Binary alloy on the hcp lattice, with V₁, V₁′, V₂ and W

The infinite hcp lattice consists of the integer points (x, y, z) with x − y ≡ 0 mod 3 for even z and x − y ≡ 1 mod 3 for odd z, with metric R² = x² + xy + y² + 2z². Each site has an occupation n = 0 or 1, and H = Σ V nᵢnⱼ + Σ W nᵢnⱼnₖ, counting each pair once, with couplings labelled by symmetry class. A solute atom has n = 1, and a host atom n = 0. W acts on every image of the equilateral triangle (0,0,0), (1,1,0), (−1,2,0) (1 per site).

class | R² | example | pairs per site
1 | 3 | (0,0,0) to (1,1,0), Δz = 0 | 3
1′ | 3 | (0,0,0) to (1,0,1), Δz = ±1 | 3
2 | 6 | (0,0,0) to (0,2,1) | 3

Bound the least energy per site E₀ at each concentration θ from 0 to 1, for (V₁, V₁′, V₂, W) = (20, −13, −10, 8), (6, 6, 3, −1), (20, 21, 10, −5) and (10, 3, 3, −3).

With spatial averages θ = ⟨n⟩, P = ⟨nᵢnⱼ⟩ and T = ⟨nᵢnⱼnₖ⟩, the energy per site is E = 3V₁P₁ + 3V₁′P₁′ + 3V₂P₂ + WT. An inequality that holds in every state of a small cluster can be averaged over all the cluster's symmetry images. That makes it a linear constraint on these moments in any configuration, periodic or not. Below, a, b, c, … are the values on a cluster's sites, in order, and brackets give the classes of their pairs. Coexisting domains of two structures attain the chord between their points (θ, E). Kanamori's method proves a chord to be E₀ by writing E minus the chord as a sum of nonnegative terms.

For (20, −13, −10, 8), E = 60P₁ − 39P₁′ − 30P₂ + 8T. A search of periodic cells suggests these structures, with moments (θ, P₁, P₁′, P₂, T):
I: the pure host; (0, 0, 0, 0, 0); E = 0
II: solute atoms only at (0,0,0), (0,2,1), with periods (0,0,2), (2,2,0), (−2,4,0) (8-site cell, D0₁₉ order); (1/4, 0, 0, 1/4, 0); E = −15/2
III: solute atoms only where x + y ≡ 0 mod 2 (4-site cell, B19 order); (1/2, 1/6, 1/6, 1/2, 0); E = −23/2
IV: host atoms only where x ≡ 0 mod 3 (6-site cell, space group Cmcm); (2/3, 1/3, 4/9, 4/9, 0); E = −32/3
V: host atoms only at (0,0,0), (0,2,1), with periods (0,0,2), (2,2,0), (−2,4,0) (8-site cell, D0₁₉ order); (3/4, 1/2, 1/2, 3/4, 1/4); E = −10
VI: the pure solute; (1, 1, 1, 1, 1); E = −1

On the 5-site cluster a (0,0,0), b (1,1,0), c (−1,2,0), d (1,0,1), e (0,2,1) [ab, ac, bc, de in class 1; ad, bd, be, ce in 1′; ae, cd in 2], the integer N = a+b+c−d−e has ⟨N⟩ = θ and ⟨N²⟩ = 5θ + 8P₁ − 8P₁′ − 4P₂, so N(N−1) ≥ 0 gives L₁ = θ + 2P₁ − 2P₁′ − P₂ ≥ 0.
Chord I–II is exact, as E + 30θ = 30L₁ + 21P₁′ + 8T ≥ 0.
On (0,0,0), (0,2,1) [in class 2], L₂ = ⟨b(1−a)⟩ = θ − P₂ ≥ 0.
On the regular tetrahedron a (2,−1,0), b (0,0,0), c (1,1,0), d (1,0,1) [ab, ac, bc in 1; ad, bd, cd in 1′], N = a+b+c+d has ⟨N⟩ = 4θ and ⟨N²⟩ = 4θ + 6P₁ + 6P₁′, so (N−1)(N−2) ≥ 0 gives L₃ = 1 − 4θ + 3P₁ + 3P₁′ ≥ 0.
Chord II–III is exact, as E − (−16θ − 7/2) = (99/4)L₁ + (21/4)L₂ + (7/2)L₃ + 8T ≥ 0.
On a (2,−1,0), b (0,0,0), c (3,0,0), d (1,1,0), e (1,0,1), add these lines, whose means follow the arrows:
  c − 2(a + d + e) − 4b → −9θ
  2(ab + bd) − (ac + cd) → 2P₁
  2be + ae + de → 4P₁′
  −ce → −P₂
  2acd → 2T
Over 2⁵ states the least sum is −4, so L₄ = 4 − 9θ + 2P₁ + 4P₁′ − P₂ + 2T ≥ 0.
Chord III–IV is exact, as E − (5θ − 14) = (53/2)L₁ + (7/2)L₄ + T ≥ 0.
On (0,0,0), (1,1,0) [in class 1], L₅ = ⟨(1−a)(1−b)⟩ = 1 − 2θ + P₁ ≥ 0.
On (0,0,0), (1,1,0), (−1,2,0) [all pairs in class 1; abc in T], ⟨a(1−b)(1−c) + b(1−a)(1−c) + c(1−a)(1−b)⟩ = 3θ − 6P₁ + 3T, so L₆ = θ − 2P₁ + T ≥ 0.
Chord IV–V is exact, as E − (8θ − 16) = (53/2)L₁ + (7/2)L₄ + 2L₅ + L₆ ≥ 0.
Chord V–VI is exact, as E − (36θ − 37) = (39/2)L₁ + (21/2)L₂ + 37L₅ + 8L₆ ≥ 0.

The formation energies E + θ are −29/4 (II), −11 (III), −10 (IV) and −37/4 (V). A linear program at fixed θ also bounds E₀, starting from the range that the one-site moment leaves each term alone (Fréchet's inequalities). The table gives its bound at the θ of II, III, IV and V as larger clusters are admitted, and the worst gap there, relative to the 41/4 by which III beats a random arrangement with the same θ, which has E = −5/4.

θ | 1/4 | 1/2 | 2/3 | 3/4 | gap
each term alone (Fréchet) | −69/4 | −69/2 | −26 | −79/4 | 224%
plus L on ≤ 3 sites | −69/4 | −69/2 | −26 | −79/4 | 224%
plus L on ≤ 4 sites | −69/4 | −69/2 | −26 | −79/4 | 224%
plus L on ≤ 5 sites | −15/2 | −23/2 | −32/3 | −10 | 0

For (6, 6, 3, −1), E = 18P₁ + 18P₁′ + 9P₂ − T. The candidates are:
I: θ = 0, E = 0
VII: solute atoms only where 2x + 3z ≡ 0 mod 6 (6-site cell, space group P-62m); (1/6, 0, 0, 0, 0); E = 0
VIII: solute atoms only where x ≡ 0 mod 3 (6-site cell, space group Cmcm); (1/3, 0, 1/9, 1/9, 0); E = 3
IX: solute atoms only where z ≡ 0 mod 2 (2-site cell, space group P-6m2); (1/2, 1/2, 0, 0, 1/2); E = 17/2
X: host atoms only where 2x + 3z ≡ 0, 2 mod 6 (6-site cell, space group P-62m); (2/3, 1/2, 1/3, 1/3, 1/2); E = 35/2
XI: host atoms only where 4x + 3z ≡ 0, 2 mod 12 (12-site cell, space group P-62c); (5/6, 2/3, 2/3, 2/3, 1/2); E = 59/2
VI: θ = 1, E = 44

On the sites of L₆, ⟨ab(1−c) + ac(1−b) + bc(1−a)⟩ = 3P₁ − 3T, so L₇ = P₁ − T ≥ 0.
Chord I–VII is exact, as E = L₇ + 17P₁ + 18P₁′ + 9P₂ ≥ 0.
On the regular octahedron a (0,0,0), b (1,1,0), c (−1,2,0), d (1,0,1), e (−1,1,1), f (0,2,1), add:
  −(a + b + c + d + e + f) → −6θ
  ab + ac + bc + de + df + ef → 6P₁
  ad + ae + bd + bf + ce + cf → 6P₁′
  af + be + cd → 3P₂
  −(abc + def) → −2T
Over 2⁶ states the least sum is −1, so L₈ = 1 − 6θ + 6P₁ + 6P₁′ + 3P₂ − 2T ≥ 0.
Chord VII–VIII is exact, as E − (18θ − 3) = 3L₈ + 5T ≥ 0.
On the regular octahedron a (0,0,0), b (1,1,0), c (−1,2,0), d (1,0,1), e (−1,1,1), f (0,2,1) [ab, ac, bc, de, df, ef in 1; ad, ae, bd, bf, ce, cf in 1′; af, be, cd in 2], N = a+b+c+d+e+f has ⟨N⟩ = 6θ and ⟨N²⟩ = 6θ + 12P₁ + 12P₁′ + 6P₂, so (N−2)(N−3) ≥ 0 gives L₉ = 1 − 4θ + 2P₁ + 2P₁′ + P₂ ≥ 0.
Chord VIII–IX is exact, as E − (33θ − 8) = (1/2)L₈ + (15/2)L₉ ≥ 0.
On the sites of L₂, L₁₀ = ⟨(1−a)(1−b)⟩ = 1 − 2θ + P₂ ≥ 0.
On (0,0,0), (1,0,1) [in class 1′], L₁₁ = ⟨(1−a)(1−b)⟩ = 1 − 2θ + P₁′ ≥ 0.
On the sites of L₉, N = a+b+c+d+e+f has ⟨N⟩ = 6θ and ⟨N²⟩ = 6θ + 12P₁ + 12P₁′ + 6P₂, so (N−3)(N−4) ≥ 0 gives L₁₂ = 2 − 6θ + 2P₁ + 2P₁′ + P₂ ≥ 0.
Chord IX–X is exact, as E − (54θ − 37/2) = L₇ + (1/2)L₁₀ + L₁₁ + (17/2)L₁₂ ≥ 0.
On the sites of L₆, L₁₃ = ⟨(1−a)(1−b)(1−c)⟩ = 1 − 3θ + 3P₁ − T ≥ 0.
On the sites of L₉, N = a+b+c+d+e+f has ⟨N⟩ = 6θ and ⟨N²⟩ = 6θ + 12P₁ + 12P₁′ + 6P₂, so (N−4)(N−5) ≥ 0 gives L₁₄ = 10 − 24θ + 6P₁ + 6P₁′ + 3P₂ ≥ 0.
Chord X–XI is exact, as E − (72θ − 61/2) = (3/2)L₁₀ + 3L₁₁ + L₁₃ + (5/2)L₁₄ ≥ 0.
Chord XI–VI is exact, as E − (87θ − 43) = 15L₅ + 9L₁₀ + 18L₁₁ + L₁₃ ≥ 0.
The formation energies E − 44θ are −22/3 (VII), −35/3 (VIII), −27/2 (IX), −71/6 (X) and −43/6 (XI).

For (20, 21, 10, −5), E = 60P₁ + 63P₁′ + 30P₂ − 5T. The candidates are:
I: θ = 0, E = 0
VII: θ = 1/6, E = 0
XII: solute atoms only where 2x + 3z ≡ 1, 3 mod 6 (6-site cell, space group P-62m); (1/3, 1/6, 0, 0, 0); E = 10
IX: θ = 1/2, E = 55/2
X: θ = 2/3, E = 117/2
XI: θ = 5/6, E = 199/2
VI: θ = 1, E = 148

Chord I–VII is exact, as E = 5L₇ + 55P₁ + 63P₁′ + 30P₂ ≥ 0.
Chord VII–XII is exact, as E − (60θ − 10) = 10L₈ + 3P₁′ + 15T ≥ 0.
Chord XII–IX is exact, as E − (105θ − 25) = (5/2)L₈ + (45/2)L₉ + 3P₁′ ≥ 0.
Chord IX–X is exact, as E − (186θ − 131/2) = 5L₇ + (5/2)L₁₀ + 8L₁₁ + (55/2)L₁₂ ≥ 0.
Chord X–XI is exact, as E − (246θ − 211/2) = (15/2)L₁₀ + 18L₁₁ + 5L₁₃ + (15/2)L₁₄ ≥ 0.
Chord XI–VI is exact, as E − (291θ − 143) = 45L₅ + 30L₁₀ + 63L₁₁ + 5L₁₃ ≥ 0.
The formation energies E − 148θ are −74/3 (VII), −118/3 (XII), −93/2 (IX), −241/6 (X) and −143/6 (XI).

For (10, 3, 3, −3), E = 30P₁ + 9P₁′ + 9P₂ − 3T. The candidates are:
I: θ = 0, E = 0
VII: θ = 1/6, E = 0
XIII: solute atoms only at (0,0,0), (1,0,1), with periods (0,0,2), (2,2,0), (−2,4,0) (8-site cell, space group Cmcm); (1/4, 0, 1/12, 0, 0); E = 3/4
VIII: θ = 1/3, E = 2
XIV: solute atoms only where x + y + z ≡ 0 mod 2 (4-site cell, space group Pmmn); (1/2, 1/6, 1/3, 0, 0); E = 8
IV: θ = 2/3, E = 18
XV: host atoms only at (0,0,0), (1,0,1), with periods (0,0,2), (2,2,0), (−2,4,0) (8-site cell, space group Cmcm); (3/4, 1/2, 7/12, 1/2, 1/4); E = 24
XI: θ = 5/6, E = 61/2
VI: θ = 1, E = 45

Chord I–VII is exact, as E = 3L₇ + 27P₁ + 9P₁′ + 9P₂ ≥ 0.
Chord VII–XIII is exact, as E − (9θ − 3/2) = (3/2)L₈ + 21P₁ + (9/2)P₂ ≥ 0.
On the sites of L₃, N = a+b+c−d has ⟨N⟩ = 2θ and ⟨N²⟩ = 4θ + 6P₁ − 6P₁′, so N(N−1) ≥ 0 gives L₁₅ = θ + 3P₁ − 3P₁′ ≥ 0.
Chord XIII–VIII is exact, as E − (15θ − 3) = 3L₈ + 3L₁₅ + 3P₁ + 3T ≥ 0.
On the sites of L₄, add:
  −(a + c + d) → −3θ
  ab + ac + ad + bd + cd → 5P₁
  −be → −P₁′
  ce → P₂
  −acd → −T
Over 2⁵ states the least sum is −1, so L₁₆ = 1 − 3θ + 5P₁ − P₁′ + P₂ − T ≥ 0.
Chord VIII–XIV is exact, as E − (36θ − 10) = 7L₉ + L₁₃ + L₁₅ + 2L₁₆ ≥ 0.
On a (2,−1,0), b (0,0,0), c (3,0,0), d (1,1,0), e (−1,2,0), f (2,2,0), g (0,3,0), k (1,0,1), l (2,1,1), m (0,2,1), add:
  −d − 2(a + b + c + e + f + g) − 3(k + l + m) → −22θ
  ab + cf + eg + kl + km + lm → 6P₁
  al + bm + ck + ek + fm + gl → 6P₂
  acd + bde + dfg → 3T
Over 2¹⁰ states the least sum is −10, so L₁₇ = 10 − 22θ + 6P₁ + 6P₂ + 3T ≥ 0.
Chord XIV–IV is exact, as E − (60θ − 22) = (9/2)L₁₂ + (11/2)L₁₃ + (3/4)L₁₇ + (1/4)T ≥ 0.
On a (0,0,0), b (1,1,0), c (−1,2,0), d (2,2,0), e (0,3,0), f (1,0,1), g (−1,1,1), k (2,1,1), l (0,2,1), m (1,3,1), add:
  −3(a + b + c + d + e + f + g + k + l + m) → −30θ
  ce + fk → 2P₁
  af + ag + cg + dk + dm + em → 6P₁′
  al + bg + bm + cf + dl + ek → 6P₂
  abc + bde + fgl + klm → 4T
Over 2¹⁰ states the least sum is −14, so L₁₈ = 7 − 15θ + P₁ + 3P₁′ + 3P₂ + 2T ≥ 0.
Chord IV–XV is exact, as E − (72θ − 30) = 9L₁₃ + 3L₁₈ ≥ 0.
Chord XV–XI is exact, as E − (78θ − 69/2) = 12L₅ + (9/2)L₁₀ + 3L₁₃ + (3/2)L₁₄ ≥ 0.
Chord XI–VI is exact, as E − (87θ − 42) = 21L₅ + 9L₁₀ + 9L₁₁ + 3L₁₃ ≥ 0.
The formation energies E − 45θ are −15/2 (VII), −21/2 (XIII), −13 (VIII), −29/2 (XIV), −12 (IV), −39/4 (XV) and −7 (XI). At θ = 1/2 the linear program's bound, with Fréchet's inequalities always kept, drops from 8 to 63/8 without L₁₃. No other single L matters there.

The searches whose results were kept took 1 s.